A particle in a convex heptagon

The vertices are A(7, 0), B(8, 4), C(8, 6), D(3, 8), E(1, 7), F(0, 2) and G(0, 1). Bound the lowest eigenvalue λ of the continuum −∇² with hard walls.

Bounds are rounded outwards (lower ones down, upper ones up), and mean energies are rounded up. Gaps and errors come from the printed bounds.

Each side has a linear function d that vanishes on it, and a point's distance from it is d/|∇d|.

side | function | length | value at (4, 4) | length/distance
AB | d₁ = y + 28 − 4x | √17 | 16 | 17/16
BC | d₂ = 8 − x | 2 | 4 | 1/2
CD | d₃ = 46 − 2x − 5y | √29 | 18 | 29/18
DE | d₄ = x + 13 − 2y | √5 | 9 | 5/9
EF | d₅ = 5x + 2 − y | √26 | 18 | 13/9
FG | d₆ = x | 1 | 4 | 1/4
GA | d₇ = x + 7y − 7 | 5√2 | 25 | 2

The area is S = 49, the perimeter P = 26.9144, and the last column adds up to Q = 7.4236. As 4d₃ + d₅ + 3d₇ = 165, the inradius is R ≤ 165/(4√29 + √26 + 15√2) ≤ 3.449. With j = 2.4048255… the first zero of J₀, the classical inequalities for convex regions give:

name | inequality | bound
Hersch | λ ≥ (π/2R)² | 0.2074
Makai | λ ≥ (πP/4S)² | 0.1861
Faber–Krahn | λ ≥ πj²/S | 0.3707
Pólya–Szegő | λ ≤ j²Q/2S | 0.4381
Pólya | λ ≤ (πP/2S)² | 0.7445

Next, |∇ψ|² = (1/10)(∂xψ + 3∂yψ)² + (1/10)(3∂xψ − ∂yψ)². The longest chords in these directions are (26/11)×(1, 3) (between D and (7/11, 10/11)) and (19/8)×(3, −1) (between B and (7/8, 51/8)). On a chord t×v, the squared derivative along v costs at least π²/t², so λ ≥ π²(121/6760 + 32/1805) ≥ 0.3516.

Barta's bound is the infimum of −∇²φ/φ for a positive φ. With φ = d₁^0.6 d₂^0.4 d₃^0.8 d₄^0.3 d₅^0.8 d₆^0.2 d₇^0.9 that ratio is

4.08/d₁² + 0.24/d₂² + 4.64/d₃² + 1.05/d₄² + 4.16/d₅² + 0.16/d₆² + 4.5/d₇² − 1.92/(d₁d₂) − 2.88/(d₁d₃) + 2.16/(d₁d₄) + 20.16/(d₁d₅) + 0.96/(d₁d₆) − 3.24/(d₁d₇) − 1.28/(d₂d₃) + 0.24/(d₂d₄) + 3.2/(d₂d₅) + 0.16/(d₂d₆) + 0.72/(d₂d₇) − 3.84/(d₃d₄) + 6.4/(d₃d₅) + 0.64/(d₃d₆) + 53.28/(d₃d₇) − 3.36/(d₄d₅) − 0.12/(d₄d₆) + 7.02/(d₄d₇) − 1.6/(d₅d₆) + 2.88/(d₅d₇) − 0.36/(d₆d₇).

Exact Bernstein coefficients on 10 triangles show it to be at least 0.3. At (4.1, 4.1), where d = (15.7, 3.9, 17.3, 8.9, 18.4, 4.1, 25.8), it is 0.3013. This bound is below Faber–Krahn's.

Crouzeix–Raviart elements prove λ₂ ≥ 0.937, so Temple's bound is mean − variance/(0.937 − mean). The trial states are d₁d₂d₃d₄d₅d₆d₇ times a polynomial. The mean energy and variance below belong to the polynomial that is best for Temple, and Rayleigh's upper bound has its own.

degree | terms | mean | variance | Temple | Rayleigh | gap/Rayleigh | time
0 | 1 | 0.4629 | 0.1231 | 0.2032 | 0.4629 | 56% | 10 ms
1 | 3 | 0.43003 | 0.08793 | 0.2565 | 0.4284 | 40% | 10 ms
2 | 6 | 0.42443 | 0.0850 | 0.2585 | 0.4074 | 37% | 10 ms
4 | 15 | 0.4240 | 0.0723 | 0.2830 | 0.3985 | 29% | 20 ms
6 | 28 | 0.4155 | 0.0570 | 0.3061 | 0.3959 | 23% | 30 ms
8 | 45 | 0.4107 | 0.04495 | 0.3252 | 0.39504 | 18% | 50 ms

Lehmann–Goerisch with 941 quintic finite-element functions gives 0.3943521 ≤ λ ≤ 0.3943524. Measured from the latter, Temple's error at degree 8 is about 100 times Rayleigh's. At F, with 168.7°, ψ grows as r^1.07, but these polynomials as r².